Boundary terms in a cluster bound for the extended Hubbard model of poly(1,4-naphthylene)

An infinite chain of C10H6 units is modelled by one π orbital on each of the sites A, B, C, D, E, F, G, L, M, O (carbon). Each cell's bonds, with the far end's cell offset in brackets, are of eight types:
  α: A–B, C–D, with t = 2.4
  β: A–F, D–E, with t = 2.4
  γ: B–C, with t = 2.4
  δ: E–F, with t = 2.4
  ζ: E–G, F–O, with t = 2.4
  θ: G–L, M–O, with t = 2.4
  ι: L–M, with t = 2.4
  ν: D–A(1), with t = 2.2
Coordination numbers are 3 for A, D, E and F, and 2 for B, C, G, L, M and O.

  H = Σ_bonds [−t T_ij + V q_i q_j] + Σ_sites (U/2) q_i²,

with T_ij = Σ_σ (c†_iσ c_jσ + h.c.) and q_i = n_i − 1. Here V = 3 and U = 8. Energies are in eV. There is n = 1 electron per site, and e is the ground-state energy per site.

Take the clusters I = A0 E0 F0 L0 M0 O0 and II = A0 B0 C0 D0 E0 A1, with sites numbered 1 to 6 in that order. Sites are named by position, so B1 is site B of cell 1. Which equalities between the means of equivalent operators raise their lower bound on e most, once the weights of H's own terms are optimized?

Bounds are rounded outwards (lower ones down, upper ones up). Gaps and percentages come from the printed numbers.

Averaging a ground state over the lattice's symmetries keeps its energy and gives equivalent terms equal means. The equivalent sites are A ~ D, B ~ C, E ~ F, G ~ O and L ~ M. So if a cluster operator h has the same total coefficient, for each type of term, as one cell of H, then 10e = ⟨h⟩, which is at least the lowest level λ of h over all sectors of particle number and Sᶻ. Particle–hole symmetry makes a chemical potential unnecessary. A cluster's means refer to the lowest state of h, or to a mixture if there are several. Cluster I has the bonds β 13, δ 23, ζ 36, θ 56, ι 45. Cluster II has the bonds α 12 34, β 45, γ 23, ν 46. Equal weights on all their symmetric copies give
  h on I = −2.4(T_13 + T_23 + T_45) − 4.8(T_36 + T_56) + 2 q_1² + (8/3)(q_2² + q_3²) + 8 q_6² + 4(q_4² + q_5²) + 3(q_1 q_3 + q_2 q_3 + q_4 q_5) + 6(q_3 q_6 + q_5 q_6),
  h on II = −2.4(T_12 + T_23 + T_34 + T_45) − 2.2 T_46 + 2(q_1² + q_4² + q_6²) + 4(q_2² + q_3²) + (8/3) q_5² + 3(q_1 q_2 + q_2 q_3 + q_3 q_4 + q_4 q_5 + q_4 q_6),
and, adding the two λ, e ≥ −2.7174. The largest sector has 400 states. Some of the means that should agree are (uncertified)
  q_1² in I 0.263, q_1² in II 0.319, q_4² in II 0.477, q_6² in II 0.246;
  q_2² in I 0.206, q_3² in I 0.482, q_5² in II 0.237;
  q_4² in I 0.144, q_5² in I 0.411;
  T_13 in I 1.179, T_45 in II 1.208;
  q_2² in II 0.388, q_3² in II 0.264;
  T_12 in II 1.596, T_34 in II 0.879;
  q_1 q_2 in II −0.269, q_3 q_4 in II −0.123.
The optimized weights round to
  h on I = −2.49 T_13 − 2.4 T_23 − 4.8 T_36 − 4.8 T_56 − 2.4 T_45 + 0.56 q_1² + 0.4 q_2² + 7.04 q_3² + 8 q_6² + 0.61 q_4² + 7.39 q_5² + 3.21 q_1 q_3 + 3 q_2 q_3 + 6 q_3 q_6 + 6 q_5 q_6 + 3 q_4 q_5.
  h on II = −1.15 T_12 − 3.65 T_34 − 2.31 T_45 − 2.4 T_23 − 2.2 T_46 + 0.13 q_1² + 6.7 q_4² + 0.61 q_6² + 3.14 q_2² + 4.86 q_3² + 0.56 q_5² + 1.25 q_1 q_2 + 4.75 q_3 q_4 + 2.79 q_4 q_5 + 3 q_2 q_3 + 3 q_4 q_6.
With 0, 1, 2, … electrons the lowest levels are about 45.21, 19.12, 0.33, −9.64, −14.376, −14.374, −14.375, −14.374, −14.376, −9.64, 0.33, 19.12, 45.21 on I; 30.79, 10.96, −1.21, −7.02, −9.843, −9.76, −9.843, −9.76, −9.843, −7.02, −1.21, 10.96, 30.79 on II. The proved minima give e ≥ [−14.3758 − 9.8432]/10 = −2.4219. A separate certificate, not shown, has less rounded coefficients, and its own minima over all particle numbers give −2.4218.

Upper bounds come from trial states. Uncorrelated sites, filled at random so as to minimize just the on-site terms, have energy 0. A Hartree–Fock state (local spins up to 0.18, hardly any net spin) gives e ≤ −2.0213. Matrix-product states of bond dimension 16, 40 and 100 give e ≤ −2.0912, −2.1700 and −2.2262. A gap is the distance from a lower bound to −2.2262, relative to the energy 2.2262 gained over the uncorrelated sites.

If operators O₁ and O₂ are equivalent in the lattice, a multiple of O₁ − O₂ may be added to h, and the best one forces ⟨O₁⟩ = ⟨O₂⟩. We write S_i for the spin at i, X_ij = Σ_σ (c†_iσ c_jσ + h.c.)(n_i,−σ − ½), S_ij = ½ c†_i σ c_j + h.c. (σ being the Pauli matrices) and R_kij = c†_k↑ c†_k↓ (c_i↓ c_j↑ + c_j↓ c_i↑) + h.c. For the five types of operator whose means disagree most, among simple ones on up to three orbitals, imposing just the most violated relation gives
  X_12 in I − X_15 in II, with mean 0.102: e ≥ −2.4194;
  X_21 in I − X_51 in II, with mean 0.097: e ≥ −2.4195;
  X_35 in I − X_24 in I, with mean 0.057: e ≥ −2.4201;
  X_53 in I − X_42 in I, with mean 0.054: e ≥ −2.4200;
  S_2·S_4 in I − S_3·S_5 in I, with mean 0.049: e ≥ −2.4193.
Each step below makes such trials and keeps the best, reoptimizing all coefficients. An arrow is a translation, and ~ another symmetry.
step | O₁ | O₂ | their sites | ⟨O₁⟩, ⟨O₂⟩ before | both after | lower bound | its rise as a share of the starting gap
1 | S_2·S_4 in I | S_3·S_5 in I | E0 L0 ~ F0 M0 | 0.083, 0.034 | 0.036 | −2.4193 | 1.3%
2 | X_21 in I | X_51 in II | E0 A0 → E0 A0 | 0.081, −0.034 | −0.003 | −2.4167 | 1.3%
3 | X_13 in II | X_42 in II | A0 C0 ~ D0 B0 | 0.032, 0.001 | 0.007 | −2.4160 | 0.4%
4 | q_1 q_5 in II | q_1 q_2 in I | A0 E0 → A0 E0 | 0.163, 0.120 | 0.134 | −2.4153 | 0.4%
5 | X_35 in I | X_24 in I | F0 M0 ~ E0 L0 | 0.005, −0.039 | 0.002 | −2.4148 | 0.3%
6 | q_2² q_4² in I | q_3² q_5² in I | E0 L0 ~ F0 M0 | 0.193, 0.166 | 0.167 | −2.4134 | 0.7%
7 | q_2 T_35 in I | q_3 T_24 in I | E0 F0 M0 ~ F0 E0 L0 | 0.110, 0.075 | 0.093 | −2.4129 | 0.3%
8 | R_524 in I | R_435 in I | M0 E0 L0 ~ L0 F0 M0 | −0.078, −0.116 | −0.094 | −2.4119 | 0.5%
9 | S_5·S_24 in I | S_4·S_35 in I | M0 E0 L0 ~ L0 F0 M0 | 0.129, 0.095 | 0.109 | −2.4113 | 0.3%
10 | T_25 in I | T_34 in I | E0 M0 ~ F0 L0 | −0.393, −0.444 | −0.417 | −2.4106 | 0.4%
11 | q_2 q_4 in I | q_3 q_5 in I | E0 L0 ~ F0 M0 | 0.075, 0.053 | 0.053 | −2.4103 | 0.2%
12 | q_1² q_5² in II | q_1² q_2² in I | A0 E0 → A0 E0 | 0.234, 0.207 | 0.212 | −2.4099 | 0.2%
13 | S_4·S_13 in II | S_1·S_24 in II | D0 A0 C0 ~ A0 B0 D0 | 0.082, 0.065 | 0.074 | −2.4096 | 0.2%
14 | q_4² T_25 in I | q_5² T_34 in I | L0 E0 M0 ~ M0 F0 L0 | −0.139, −0.161 | −0.159 | −2.4094 | 0.1%
15 | q_3 q_4 in I | q_2 q_5 in I | F0 L0 ~ E0 M0 | −0.041, −0.056 | −0.050 | −2.4091 | 0.2%

At step 6 the largest mismatch, 0.045 between q_2 q_4 in I and q_3 q_5 in I, would have gained 0.0008, against 0.0014 for the one kept.

Optimizing the weights of H's terms imposes 11 relations and gives −2.4218. Whole families, with P_ij = c†_i↑ c†_i↓ c_j↓ c_j↑ + h.c. and Y_ij = Σ_σ (c†_iσ c_jσ + h.c.)(n_i,−σ − n_j,−σ)², add to that:
family | more relations | lower bound | share of that gap closed
+ X_ij | 6 | −2.4158 | 3.1%
+ q_k² S_i·S_j | 12 | −2.4166 | 2.7%
+ S_i·S_j | 6 | −2.4179 | 2.0%
+ q_i² q_j² | 6 | −2.4184 | 1.7%
+ q_i q_j | 4 | −2.4198 | 1.0%
+ q_k² T_ij | 8 | −2.4200 | 0.9%
+ P_ij | 6 | −2.4201 | 0.9%
+ R_kij | 4 | −2.4205 | 0.7%
+ q_k T_ij | 4 | −2.4207 | 0.6%
+ S_k·S_ij | 4 | −2.4207 | 0.6%
+ the families on up to two orbitals together | 32 | −2.4115 | 5.3%
+ the families on up to three orbitals together | 64 | −2.4066 | 7.8%
The first eight families' largest mismatches at the optimized weights are X_12 in I 0.059 against X_15 in II −0.043; q_3² S_2·S_4 in I 0.029 against q_2² S_3·S_5 in I 0.004; S_2·S_4 in I 0.083 against S_3·S_5 in I 0.034; q_2² q_4² in I 0.198 against q_3² q_5² in I 0.165; q_2 q_4 in I 0.105 against q_3 q_5 in I 0.055; q_4² T_25 in I −0.130 against q_5² T_34 in I −0.161; P_15 in II −0.016 against P_12 in I −0.035; R_324 in II 0.347 against R_213 in II 0.326.
The families Y_ij and T_ij, with four relations in all, gain next to nothing alone and have no row. The last row took 7 s from a warm start, and the 15 chosen relations reach 84% of its gain over their starting point.

The gap 0.1804 of the best bound splits among the terms of H by the difference of their uncertified means:
term | coefficient per site | mean in the bound | in the best trial state | part of the gap
q_i² on A and D | 0.8 | 0.4229 | 0.3993 | −0.019
q_i² on B and C | 0.8 | 0.3871 | 0.3725 | −0.012
q_i² on E and F | 0.8 | 0.4328 | 0.4162 | −0.013
q_i² on G and O | 0.8 | 0.3712 | 0.3655 | −0.005
q_i² on L and M | 0.8 | 0.3668 | 0.3674 | 0.0005
T_ij on α bonds | −0.48 | 1.0960 | 1.3484 | −0.121
q_i q_j on α bonds | 0.6 | −0.1925 | −0.2146 | −0.013
T_ij on β bonds | −0.48 | 1.1039 | 0.9784 | 0.060
q_i q_j on β bonds | 0.6 | −0.2076 | −0.1559 | 0.031
T_ij on γ bonds | −0.24 | 1.3327 | 1.0251 | 0.074
q_i q_j on γ bonds | 0.3 | −0.2203 | −0.1507 | 0.021
T_ij on δ bonds | −0.24 | 1.0418 | 0.9721 | 0.017
q_i q_j on δ bonds | 0.3 | −0.1957 | −0.1525 | 0.013
T_ij on ζ bonds | −0.48 | 1.0547 | 1.0391 | 0.007
q_i q_j on ζ bonds | 0.6 | −0.1799 | −0.1621 | 0.011
T_ij on θ bonds | −0.48 | 1.3611 | 1.3959 | −0.017
q_i q_j on θ bonds | 0.6 | −0.2153 | −0.2182 | −0.002
T_ij on ι bonds | −0.24 | 1.1045 | 1.0424 | 0.015
q_i q_j on ι bonds | 0.3 | −0.1696 | −0.1550 | 0.004
T_ij on ν bonds | −0.22 | 1.0419 | 0.5975 | 0.098
q_i q_j on ν bonds | 0.3 | −0.1957 | −0.0946 | 0.030

Result: −2.4066 ≤ e ≤ −2.2262 eV, a gap of 8.1%. The lower bound comes from adding the families on up to three orbitals together, by a separate certificate that is not shown. The best mean-field energy found, −2.0213, is too high by 0.2049 to 0.3853.